An acceptor in a spherical valence band

The Luttinger parameters are γ₁ = 1 and γ₂ = γ₃ = 0.35. With spin-3/2 matrices J, in effective atomic units, H = 0.9375p² − 0.35(p·J)² − 1/r. Enclose E, the lowest level with total angular momentum F = 5/2 and even parity, in the 3D continuum.

Bounds are rounded outwards (lower ones down, upper ones up), and each ε up to which W ≥ 0 is proved is rounded down. Gaps and percentages come from the printed numbers.

The bands' inverse masses are 0.3 and 1.7. The kinetic energy is ½p·Gp for a 12×12 matrix G, whose symmetric choice has eigenvalues −0.4 (×4), 1.35 (×6) and 2.75 (×2). The momenta commute, so 0.7iε_abc J_c can be added to G_ab for free, which makes them 0.3 (×10) and 4.5 (×2).

The kinetic energy is at least 0.15p², and the sector's lowest Coulomb level has n = 3, so E ≥ −1/(2·0.3·3²) ≥ −0.1852. From above, the trial function r² e^(−λr) with nℓ = 3d has ⟨H⟩ = 0.25λ² − (1/3)λ, and λ = 0.67 gives E ≤ −0.1111.

To prove E ≥ ε, show that H − ε has no negative eigenvalue. For a share t of the kinetic energy, write H − ε = [t(p² + λ²)/2 − 1/r] + W. The bracket is diagonal in the Sturmians, which are Coulomb functions with the common exponent λ and ⟨1/r⟩ = 1. Its entries are tλn − 1, with n = radial nodes + ℓ + 1, so only the first few are negative. W is a sum of squares ‖Xψ‖². Projecting each Xψ on a few Sturmians can only lower it, and leaves a finite matrix (Bazley–Fox).

Take t = 0.29, λ = 1.1 and ε = −0.1755, so that W = ½p·(G − 0.29)p + 0.00005. Drop the last term, which is positive. Let c₁ to c₈ be ψ's coefficients on (nℓ) = 3d, 4d, 5d, 5g, 6d, 6g, 7d, 7g. The bracket is nonnegative on all others, and on these it gives
  −0.043c₁² + 0.276c₂² + 0.595c₃² + 0.595c₄² + 0.914c₅² + 0.914c₆² + 1.233c₇² + 1.233c₈².
Projected on n ≤ 6, the term in p·(G − t)p adds
  0.3437(c₁ + 0.3847c₂ − 0.06295c₃ + 2.994c₄ − 0.1234c₅ + 1.136c₆ − 0.06168c₇ + 0.4441c₈)²
  + 0.3809(c₂ + 0.4036c₃ − 0.1569c₄ − 0.3207c₅ + 2.953c₆ − 0.1603c₇ + 1.154c₈)²
  + 0.3489(c₃ − (10√6/63)c₄ + 0.01653c₅ − 0.009956c₆ − 0.3972c₇ + 2.860c₈)²
  + 0.1834(c₄ + 0.2921c₆ − 0.01030c₈)²
  + 0.01403(c₅ − (4√10/21)c₆ + (2/3)c₇ − (4√55/21)c₈)²
  + 0.1876(c₆ + (√22/11)c₈)²
  + 0.005500(c₇)²
  + 0.1524(c₈)².
The sum has the diagonal 0.301, 0.708, 1.01, 3.92, 0.973, 4.89, 1.31, 4.88. Eliminating c₈ down to c₁ gives the pivots 4.88, 1.26, 4.39, 0.937, 3.67, 0.711, 0.371, 0.024. With no negative pivots, E ≥ −0.1755.

Now every square is projected on n ≤ N + 1. The upper bound is Rayleigh–Ritz's on n ≤ N, with its own λ, and both are checked in interval arithmetic.
N | functions | λ | t | lower | upper | gap/binding | seconds, given λ
3 | 1 | 1.1 | 0.28 | −0.1695 | −0.111 | 0.35 | 0.1
4 | 2 | 1 | 0.298 | −0.1683 | −0.111 | 0.34 | 0.1
5 | 4 | 1 | 0.298 | −0.16773 | −0.16671 | 0.0061 | 0.08
7 | 8 | 1 | 0.298 | −0.167615 | −0.167524 | 5.4e-4 | 0.1
9 | 12 | 1 | 0.298 | −0.1675970 | −0.1675814 | 9.3e-5 | 0.2
12 | 18 | 1 | 0.298 | −0.1675924 | −0.1675893 | 1.8e-5 | 0.2
16 | 26 | 1 | 0.298 | −0.16759144 | −0.16759116 | 1.7e-6 | 0.2
22 | 38 | 1 | 0.298 | −0.167591265 | −0.167591232 | 2.0e-7 | 0.3
The binding energy obeys 0.167591232 ≤ −E ≤ 0.167591265, and relative gaps use its lower end. The earlier lower bounds fall short of the best upper one by 11% (heaviest mass) and 4.7% (the worked projection).

At N = 12 and λ = 1, a small t leaves more Sturmians with tλn < 1, and a large t makes W ≥ 0 fail sooner:
t | 1/(tλ) | W ≥ 0 is proved up to ε = | lower
0.03 | 33.3 | −0.0150 | none found
0.07 | 14.3 | −0.0350 | −0.167619
0.2 | 5.00 | −0.1000 | −0.1675998
0.29 | 3.45 | −0.1450 | −0.1675929
0.298 | 3.36 | −0.1490 | −0.1675924

The best Ritz function's moments (uncertified), with the first trial's in brackets, are ⟨1/r⟩ ≈ 0.335 (0.223), ⟨r⟩ ≈ 3.53 (5.22) and ⟨p²⟩ ≈ 1.10 (0.449). The weights of ℓ = 2 and 4 are 0.90265 and 0.09735.

Other levels, bounded the same way:
sector | level | lower | upper | level − E ≥ | ≤
F = 3/2, even | 1 | −0.92852 | −0.92848 | −0.76093 | −0.76088
F = 3/2, odd | 1 | −0.38364 | −0.38360 | −0.21605 | −0.21600
F = 5/2, odd | 1 | −0.23028 | −0.23027 | −0.06269 | −0.06267

Varying a factor on γ₂ and γ₃:
factor | binding at least | at most
0.3 | 0.06717 | 0.06718
0.6 | 0.08891 | 0.08892
0.9 | 0.13662 | 0.13663
1 | 0.16759 | 0.16760